The best shape of cluster for the t–J–V model on the three-leg ladder at n = 2/3

Spin-½ electrons move on an infinite one-dimensional lattice with sites A, B and C in each cell, and the operators c are projected so that no site is doubly occupied. Each cell's bonds, with the far end's cell offset in brackets, are of three types:
  α (legs): A–A(1), C–C(1)
  β (legs): B–B(1)
  γ (rungs): A–B, B–C
Coordination numbers are 3 for A and C, and 4 for B.

  H = Σ_bonds [−t T_ij + V n_i n_j + J(S_i·S_j − (1/4) n_i n_j)],

with T_ij = Σ_σ (c†_iσ c_jσ + h.c.), n_i = n_i↑ + n_i↓ and S_i the spin at i. Here t = 1, V = 1 and J = 1. There are n = 2/3 electrons per site, or 2 per cell, and e is the ground-state energy per site.

Which of these clusters of five sites gives the highest lower bound on e? Sites are named by position, so B1 is site B of cell 1.
  (a) A0 A1 A2 B2 B3
  (b) A0 A1 B1 B2 B3
  (c) A0 B0 B1 C1 C2
  (d) A0 A1 B1 C1 B2
  (e) A0 B0 A1 B1 A2
  (f) A0 B0 A1 B1 B2
  (g) A0 B0 C0 A1 B1

Bounds are rounded outwards (lower ones down, upper ones up). Gaps come from the printed numbers.

Averaging a ground state over the lattice's symmetries keeps its energy and gives equivalent terms equal means. The equivalent sites are A ~ C. So if a cluster operator h has the same total coefficient, for each type of term, as one cell of H − μ Σ n_i, then 3e − 2μ = ⟨h⟩, which is at least the lowest level λ of h over all sectors of particle number and Sᶻ. Each bound has its own best μ, and a cluster's means refer to a mixture of the lowest states of h with the right density. A cell has two α bonds, one β bond and two γ bonds, so with the sites numbered as listed, equal weights are:
cluster | bonds | shape | weight of a bond (α, β, γ) | of a site (A, B)
(a) | α 12 23, β 45, γ 34 | path | 1, 1, 2 | 2/3, 1/2
(b) | α 12, β 34 45, γ 23 | path | 2, 1/2, 2 | 1, 1/3
(c) | α 45, β 23, γ 12 34 | path | 2, 1, 1 | 2/3, 1/2
(d) | α 12, β 35, γ 23 34 | tree | 2, 1, 1 | 2/3, 1/2
(e) | α 13 35, β 24, γ 12 34 | 4-ring, one dangling site | 1, 1, 1 | 2/3, 1/2
(f) | α 13, β 24 45, γ 12 34 | 4-ring, one dangling site | 2, 1/2, 1 | 1, 1/3
(g) | α 14, β 25, γ 12 23 45 | 4-ring, one dangling site | 2, 1, 2/3 | 2/3, 1/2

Upper bounds come from trial states. Uncorrelated sites, filled at random, have energy 5/9. A Fermi sea with one fixed spin direction on each site in a doubled cell (a net spin of 0.17 per site, densities that differ by up to 0.68 on equivalent sites) gives e ≤ −0.0983. Matrix-product states of bond dimension 16, 40 and 100 give e ≤ −0.3702, −0.3962 and −0.4073. A gap is the distance from a lower bound to −0.4073, relative to the energy 5/9 + 0.4073 ≈ 0.9629 gained over the uncorrelated sites.

Each bound is at its best μ. N lists the particle numbers in one optimal mixture, with uncertified probabilities.
cluster | equal weights | optimized weights | gap | N | seconds
(a) | −0.9501 | −0.8463 | 46% | 3 (0.69), 4 (0.31) | 0.1
(b) | −1.0308 | −0.8972 | 51% | 2 (0.02), 3 (0.71), 4 (0.27) | 0.1
(c) | −0.9643 | −0.8883 | 50% | 3 (0.69), 4 (0.31) | 0.1
(d) | −0.9357 | −0.8046 | 41% | 3 (0.69), 4 (0.31) | 0.1
(e) | −0.7467 | −0.6233 | 22% | 3 (0.73), 4 (0.27) | 0.1
(f) | −0.8339 | −0.6829 | 29% | 2 (0.12), 3 (0.67), 4 (0.21) | 0.1
(g) | −0.8820 | −0.7179 | 32% | 3 (0.74), 4 (0.26) | 0.1

Cluster (e) is best either way. Here a cluster with more bonds always gives the better optimized bound. Reweighting helps (g) most, by 0.1641.

The weights of (b), at μ = 2.5, round to
  h = −2 T_12 − T_34 − 2 T_23 + 2 S_1·S_2 + S_3·S_4 + 2 S_2·S_3 + 1.5 n_1 n_2 + 0.75 n_3 n_4 + 1.5 n_2 n_3 − 1.6 n_1 − 3.4 n_2 − 1.93 n_3 − 0.57 n_4.
With 0, 1, 2, … electrons the lowest levels are about 0.00, −5.57, −7.694, −7.694, −7.690, −6.32. The proved minimum gives e ≥ [−7.6945 + 2.5 × 2]/3 ≥ −0.8982. A separate certificate, not shown, has less rounded coefficients, and its own minimum over all particle numbers gives −0.8972.

The weights of (f), at μ = 3.03, round to
  h = −2 T_13 − 0.69 T_24 − 0.31 T_45 − 0.85 T_12 − 1.15 T_34 + 2 S_1·S_3 + 0.44 S_2·S_4 + 0.56 S_4·S_5 + 0.75 S_1·S_2 + 1.25 S_3·S_4 + 1.5 n_1 n_3 + 0.79 n_2 n_4 − 0.04 n_4 n_5 + 0.74 n_1 n_2 + 0.76 n_3 n_4 − 3.01 n_1 − 3.05 n_3 − 1.71 n_2 − 1.5 n_4 + 0.18 n_5.
The levels are about 0.00, −5.36, −8.103, −8.110, −8.110, −7.67. The proved minimum gives e ≥ [−8.1101 + 3.03 × 2]/3 ≥ −0.6834. A separate certificate with less rounded coefficients gives −0.6829.

For (e), at μ = 3.14, h is the sum over rows of the coefficient times the average of the operators.
operators | equal share | mean at equal shares (uncertified) | optimized coefficient, rounded
T_ij on α bonds, total −2:
  T_13 | 1/2 | 0.47 | −1.45
  T_35 | 1/2 | 0.40 | −0.55
T_ij on γ bonds, total −2:
  T_12 | 1/2 | 0.49 | −0.85
  T_34 | 1/2 | 0.65 | −1.15
S_i·S_j on α bonds, total 2:
  S_1·S_3 | 1/2 | −0.08 | 1
  S_3·S_5 | 1/2 | −0.19 | 1
n_i n_j on α bonds, total 1.5:
  n_1 n_3 | 1/2 | 0.32 | 0.9
  n_3 n_5 | 1/2 | 0.43 | 0.6
S_i·S_j on γ bonds, total 2:
  S_1·S_2 | 1/2 | −0.28 | 0.48
  S_3·S_4 | 1/2 | −0.06 | 1.52
n_i n_j on γ bonds, total 1.5:
  n_1 n_2 | 1/2 | 0.38 | 0.83
  n_3 n_4 | 1/2 | 0.16 | 0.67
n_i on A and C, total −6.28:
  n_1 | 1/3 | 0.73 | −2.8
  n_3 | 1/3 | 0.51 | −3.03
  n_5 | 1/3 | 0.92 | −0.45
n_i on B, total −3.14:
  n_2 | 1/2 | 0.59 | −1.63
  n_4 | 1/2 | 0.53 | −1.51
The terms that leave no choice add −T_24 + S_2·S_4 + 0.75 n_2 n_4.
The levels are about 0.00, −4.86, −7.82, −8.150, −8.151, −7.85. The proved minimum gives e ≥ [−8.1514 + 3.14 × 2]/3 = −0.6238. A separate certificate with less rounded coefficients gives −0.6233. Equal weights let ⟨n_5⟩ exceed ⟨n_3⟩ by 0.41, and the optimum brings both to about 0.73.

The gap 0.2160 of (e) splits among the terms of H by the difference of their uncertified means:
term | coefficient per site | mean in the bound | in the best trial state | part of the gap
T_ij on α bonds | −2/3 | 0.4475 | 0.3249 | 0.082
T_ij on β bonds | −1/3 | 0.7170 | 0.3798 | 0.112
T_ij on γ bonds | −2/3 | 0.4657 | 0.4843 | −0.012
S_i·S_j on α bonds | 2/3 | −0.2007 | −0.1889 | 0.008
n_i n_j on α bonds | 0.5 | 0.4794 | 0.5005 | 0.011
S_i·S_j on β bonds | 1/3 | −0.0605 | −0.0325 | 0.009
n_i n_j on β bonds | 0.25 | 0.1657 | 0.2387 | 0.018
S_i·S_j on γ bonds | 2/3 | −0.1102 | −0.1205 | −0.007
n_i n_j on γ bonds | 0.5 | 0.3418 | 0.3318 | −0.005

Two shapes can share H, each adding its own λ. Pairing (e) with (f) gives −0.6225, and pairing it with (a), (b), (c), (d) or (g) gains nothing at this precision.

Result: −0.6225 ≤ e ≤ −0.4073, a gap of 22%. The lower bound comes from pairing (e) with (f), by a separate certificate that is not shown. The best mean-field energy found, −0.0983, is too high by 0.3090 to 0.5242.

With J and V set to zero, the optimized bounds become (a) −0.9708, (b) −0.9934, (c) −0.9887, (d) −0.9635, (e) −0.9021, (f) −0.9297 and (g) −0.9288, so the lead is unchanged.